A pentagon in the magnetic field B = 0.8

The vertices are (0, 0), (2, 0), (8, 4), (9, 5) and (2, 7). Bound the lowest eigenvalue λ₁ of the continuum (−i∇ − A)², with curl A = B and hard walls.

Bounds, including that on |A|, are rounded outwards (lower ones down, upper ones up). Percentages come from the printed bounds.

The flux is 0.8×32.5/2π = 4.14 quanta. Take A = B(0.1x − 0.6y + 2, 0.4x − 0.1y − 0.9).

corner | A/B | squared
(0, 0) | (2, −0.9) | 4.81
(2, 0) | (2.2, −0.1) | 4.85
(8, 4) | (0.4, 1.9) | 3.77
(9, 5) | (−0.1, 2.2) | 4.85
(2, 7) | (−2, −0.8) | 4.64

So |A| ≤ 2.21B, and by the triangle inequality no √λₙ moves faster than 2.21 per unit of B. If the bound so carried for level n exceeds Ritz value n − 1, Lehmann–Goerisch restores tight lower bounds below n. Each step thus spends at least one level. At B = 0, where Lehmann–Goerisch starts the chain from Liu's bound on a higher level, 0.72324 ≤ λ₁ ≤ 0.72326. Each row carries one bound to the next field, checks it against the Ritz value below it, and encloses λ₁ there.

at the old B | new B | carried bound | Ritz | λ₁
λ₃₃ ≥ 15.28 | 0.005 | (√15.28 − 0.01105)² ≥ 15.19 | λ₃₂ ≤ 15.05 | 0.7232 to 0.7233
λ₂₉ ≥ 13.72 | 0.01 | (√13.72 − 0.01105)² ≥ 13.63 | λ₂₈ ≤ 13.32 | 0.7232 to 0.7233
λ₂₇ ≥ 12.60 | 0.015 | (√12.60 − 0.01105)² ≥ 12.52 | λ₂₆ ≤ 12.40 | 0.7233 to 0.7234
λ₂₅ ≥ 11.93 | 0.02 | (√11.93 − 0.01105)² ≥ 11.85 | λ₂₄ ≤ 11.61 | 0.7234 to 0.7235
λ₂₃ ≥ 11.12 | 0.025 | (√11.12 − 0.01105)² ≥ 11.04 | λ₂₂ ≤ 10.90 | 0.7235 to 0.7236
λ₂₂ ≥ 10.73 | 0.03 | (√10.73 − 0.01105)² ≥ 10.65 | λ₂₁ ≤ 10.28 | 0.7236 to 0.7237
λ₂₁ ≥ 10.17 | 0.045 | (√10.17 − 0.03315)² ≥ 9.959 | λ₂₀ ≤ 9.779 | 0.7241 to 0.7242
λ₂₀ ≥ 9.716 | 0.06 | (√9.716 − 0.03315)² ≥ 9.510 | λ₁₉ ≤ 9.271 | 0.7248 to 0.7249
λ₁₉ ≥ 9.187 | 0.07 | (√9.187 − 0.0221)² ≥ 9.053 | λ₁₈ ≤ 8.955 | 0.7253 to 0.7254
λ₁₈ ≥ 8.914 | 0.075 | (√8.914 − 0.01105)² ≥ 8.848 | λ₁₇ ≤ 8.750 | 0.7256 to 0.7257
λ₁₇ ≥ 8.671 | 0.115 | (√8.671 − 0.0884)² ≥ 8.158 | λ₁₆ ≤ 8.051 | 0.7290 to 0.7291
λ₁₆ ≥ 7.985 | 0.135 | (√7.985 − 0.0442)² ≥ 7.737 | λ₁₅ ≤ 7.651 | 0.7311 to 0.7312
λ₁₅ ≥ 7.613 | 0.16 | (√7.613 − 0.05525)² ≥ 7.311 | λ₁₄ ≤ 7.224 | 0.7343 to 0.7344
λ₁₄ ≥ 7.184 | 0.195 | (√7.184 − 0.07735)² ≥ 6.775 | λ₁₃ ≤ 6.692 | 0.7397 to 0.7398
λ₁₃ ≥ 6.660 | 0.225 | (√6.660 − 0.0663)² ≥ 6.322 | λ₁₂ ≤ 6.246 | 0.7451 to 0.7452
λ₁₂ ≥ 6.236 | 0.26 | (√6.236 − 0.07735)² ≥ 5.855 | λ₁₁ ≤ 5.817 | 0.7525 to 0.7526
λ₁₁ ≥ 5.784 | 0.29 | (√5.784 − 0.0663)² ≥ 5.469 | λ₁₀ ≤ 5.433 | 0.7595 to 0.7596
λ₁₀ ≥ 5.413 | 0.335 | (√5.413 − 0.09945)² ≥ 4.960 | λ₉ ≤ 4.896 | 0.7716 to 0.7717
λ₉ ≥ 4.886 | 0.395 | (√4.886 − 0.1326)² ≥ 4.317 | λ₈ ≤ 4.294 | 0.7902 to 0.7903
λ₈ ≥ 4.271 | 0.41 | (√4.271 − 0.03315)² ≥ 4.135 | λ₇ ≤ 4.071 | 0.7953 to 0.7954
λ₇ ≥ 4.069 | 0.48 | (√4.069 − 0.1547)² ≥ 3.468 | λ₆ ≤ 3.444 | 0.8215 to 0.8216
λ₆ ≥ 3.431 | 0.545 | (√3.431 − 0.14365)² ≥ 2.919 | λ₅ ≤ 2.902 | 0.8491 to 0.8492
λ₅ ≥ 2.898 | 0.59 | (√2.898 − 0.09945)² ≥ 2.569 | λ₄ ≤ 2.549 | 0.8701 to 0.8702
λ₄ ≥ 2.542 | 0.685 | (√2.542 − 0.20995)² ≥ 1.916 | λ₃ ≤ 1.895 | 0.9191 to 0.9192
λ₃ ≥ 1.892 | 0.775 | (√1.892 − 0.1989)² ≥ 1.384 | λ₂ ≤ 1.368 | 0.9711 to 0.9712
λ₂ ≥ 1.367 | 0.8 | (√1.367 − 0.05525)² ≥ 1.240 | λ₁ ≤ 0.9866 | 0.986528 to 0.986534

After 26 steps with 566 quintic functions (6.0 s), 0.986528 ≤ λ₁ ≤ 0.986534, a width of 0.0023% of the magnetic shift, which is about 0.986534 − 0.72324 = 0.263294. The Landau bound λ₁ ≥ B reaches 81% of λ₁, and the diamagnetic bound, which is the field-free 0.72324, reaches 73%. Uncertified, the field-free state has the position covariance C ≈ [1.11, 0.279; 0.279, 0.953], so its shift B² det C/tr C ≈ 0.304 in the best linear gauge is 1.15 times the true one.